A two-dimensional donor with Rashba coupling, in an in-plane Zeeman field

In effective atomic units, H = ½p² + (σ_xp_y − σ_yp_x) − σ_x − 1/r, with Pauli matrices σ. Enclose E, the lowest level with even parity under x → −x combined with σ_x, in the 2D continuum.

Bounds are rounded outwards (lower ones down, upper ones up), and each ε up to which W ≥ 0 is proved is rounded down. Gaps and percentages come from the printed numbers.

Without the attraction, H₀ has the lowest band ½p² − √((p_y − 1)² + p_x²). At its minimum the spin lies along the field, and the energy is E₀ = −1²/2 − 1 = −1.5. Below, a label (m, spin) stands for its normalized projection on the mirror sector, so that m = 0 with ↑ has the spinor (|↑⟩ + |↓⟩)/√2.

Absorbing the coupling into a matrix gauge field costs at most (1 + 1)/2, so the diamagnetic inequality gives E ≥ −2 − 1 − 1 = −4. Giving 0.33p² to the attraction puts its lowest level in this sector, n = 1/2, at −2/0.66. Then the band of H₀ − 0.33p² starts at −1²/0.68 − 1 = −42/17. Together, E ≥ −5.501. From above, the trial function e^(−λr) with n, m, spin = 1/2, 0, ↑ has ⟨H⟩ = 0.5λ² − 2λ − 1, and λ = 2 gives E ≤ −3.

To prove E ≥ ε, show that H − ε has no negative eigenvalue. For a share t of the kinetic energy, write H − ε = [t(p² + λ²)/2 − 1/r] + W. The bracket is diagonal in the Sturmians, which are Coulomb functions with the common exponent λ and ⟨1/r⟩ = 1. Its entries are tλn − 1, with n = radial nodes + |m| + ½, so only the first few are negative. If W ≥ 0, then W ≥ WP(PWP)⁻¹PW for any projector P (Aronszajn), and with P on a few Sturmians that leaves a finite matrix. For one function φ, with w = ⟨s, Wφ⟩ on each Sturmian s, the determinant changes sign, so that one negative eigenvalue is lifted, if ⟨φ, Wφ⟩ + Σw²/(tλn − 1) < 0. Sturmians left out of a table have w = 0.

Take t = 0.58, λ = 2.5 and ε = −4.04. Then the band of H₀ − 0.29p² starts at −1²/0.84 − 1 = −46/21. That is at least ε + tλ²/2 = −2.2275, so W ≥ 0. For the single Sturmian φ with n, m, spin = 1/2, 0, ↑,
  Wφ = [0.525/r + 0.915 + (σ_xp_y − σ_yp_x) − σ_x]φ.
The table has each operator's element between s and φ at λ = 1. By scaling, w is their sum with the weights 0.915/2.5 = 0.366, 1 and −1/2.5 = −0.4, plus 0.525 for s = φ.
s (n, m, spin) | overlap | σ_xp_y − σ_yp_x | σ_x | w | tλn − 1 | w²/(tλn − 1)
1/2, 0, ↑ | 1/2 | 0 | 1/2 | 0.5080 | −0.275 | −0.9384
3/2, 0, ↑ | −1/2 | 0 | −1/2 | 0.01700 | 1.175 | 2.5e-4
3/2, 1, ↓ | 0 | √2/2 | 0 | 0.7071 | 1.175 | 0.4255
The last column and ⟨φ, Wφ⟩ = 0.5080 add up to −0.0047 < 0. That lifts the bracket's only negative entry, so E ≥ −4.04.

A mixture φ = Σ c·s does better, at t = 0.53, λ = 2.5 and ε = −3.81. Then the band of H₀ − 0.265p² starts at −1²/0.94 − 1 = −97/47. That covers ε + tλ²/2 = −2.15375. With ⟨X⟩ for ⟨s, Xφ⟩ at λ = 2.5,
  w = ⟨s, Wφ⟩ = 1.175·n·c + 0.685⟨1⟩ + ⟨σ_xp_y − σ_yp_x⟩ − ⟨σ_x⟩.
s (n, m, spin) | c | ⟨1⟩ | ⟨σ_xp_y − σ_yp_x⟩ | ⟨σ_x⟩ | w | tλn − 1 | w²/(tλn − 1)
1/2, 0, ↑ | 5 | 1.000 | −0.7071 | 1.000 | 1.915 | −0.3375 | −10.87
3/2, 0, ↑ | 0 | −1.000 | 0 | −1.000 | 0.3150 | 0.9875 | 0.1005
3/2, 1, ↑ | 0 | 0 | 0 | −0.6000 | 0.6000 | 0.9875 | 0.3646
3/2, 1, ↓ | −1 | −0.6000 | 3.536 | 0 | 1.363 | 0.9875 | 1.881
5/2, 0, ↑ | 0 | 0 | 0.7071 | 0 | 0.7071 | 2.3125 | 0.2162
5/2, 1, ↑ | 0 | 0 | 0 | 0.3464 | −0.3464 | 2.3125 | 0.052
5/2, 1, ↓ | 0 | 0.3464 | 0 | 0 | 0.2373 | 2.3125 | 0.024
Here Σ cw = 8.212 and the last column sums to −8.232. Their total is negative, so E ≥ −3.81.

Now P takes all Sturmians with n ≤ N. The upper bound is Rayleigh–Ritz's in the same shells, with its own λ, and both are checked in interval arithmetic.
N | functions | λ | t | lower | upper | gap/binding | seconds, given λ
1/2 | 1 | 2.5 | 0.58 | −4.04 | −3.00 | 0.46 | 0.009
3/2 | 4 | 2.6 | 0.51 | −3.774 | −3.723 | 0.023 | 0.009
5/2 | 9 | 2.6 | 0.51 | −3.7585 | −3.7546 | 0.0017 | 0.009
9/2 | 25 | 2.6 | 0.51 | −3.7572470 | −3.7572348 | 5.4e-6 | 0.01
13/2 | 49 | 2.6 | 0.51 | −3.757243477 | −3.757243439 | 1.7e-8 | 0.01
The binding energy obeys 2.257243439 ≤ E₀ − E ≤ 2.257243477, and relative gaps use its lower end. The earlier lower bounds fall short of the best upper one by 11% (diamagnetic inequality), 77% (shared kinetic energy), 13% (one-function projection) and 2.3% (mixture).

Perturbation theory from −2 adds −1 at first order, and −1 (|m| = 1) at second order. Its total, −4.000, is below the best lower bound by 11% of the binding energy.

At N = 5/2 and λ = 2.6, a small t leaves more Sturmians with tλn < 1, and a large t makes W ≥ 0 fail sooner:
t | 1/(tλ) | W ≥ 0 is proved up to ε = | lower
0.05 | 7.69 | −1.696 | none found
0.1 | 3.85 | −1.894 | none found
0.3 | 1.28 | −2.729 | −3.7638
0.51 | 0.754 | −3.745 | −3.7585
0.75 | 0.513 | −5.535 | −5.54

The best Ritz function's moments (uncertified), with the first trial's in brackets, are ⟨1/r⟩ ≈ 4.23 (4.00), ⟨r⟩ ≈ 0.463 (0.500), ⟨σ_xp_y − σ_yp_x⟩ ≈ −1.45 (0) and ⟨σ_x⟩ ≈ 0.918 (1.00). The weights of abs(m) = 0, 1 and 2 are 0.8414, 0.1570 and 0.0016.

Other levels, bounded the same way:
sector | level | lower | upper | level − E ≥ | ≤
odd mirror parity | 1 | −2.3020 | −2.3019 | 1.4552 | 1.4554

The sector's lowest level of H + gσ_x is concave in g, and its slope is the mean ⟨σ_x⟩. So the chords between lower bounds at ±g and E ≤ −3.757243439 enclose that mean.
g | lower at g | lower at −g | mean ≥ | ≤
0.3 | −3.484666374 | −4.034936333 | 0.908 | 0.926
0.03 | −3.729728359 | −3.784809173 | 0.9171 | 0.9189
0.003 | −3.754489663 | −3.759997798 | 0.91792 | 0.91812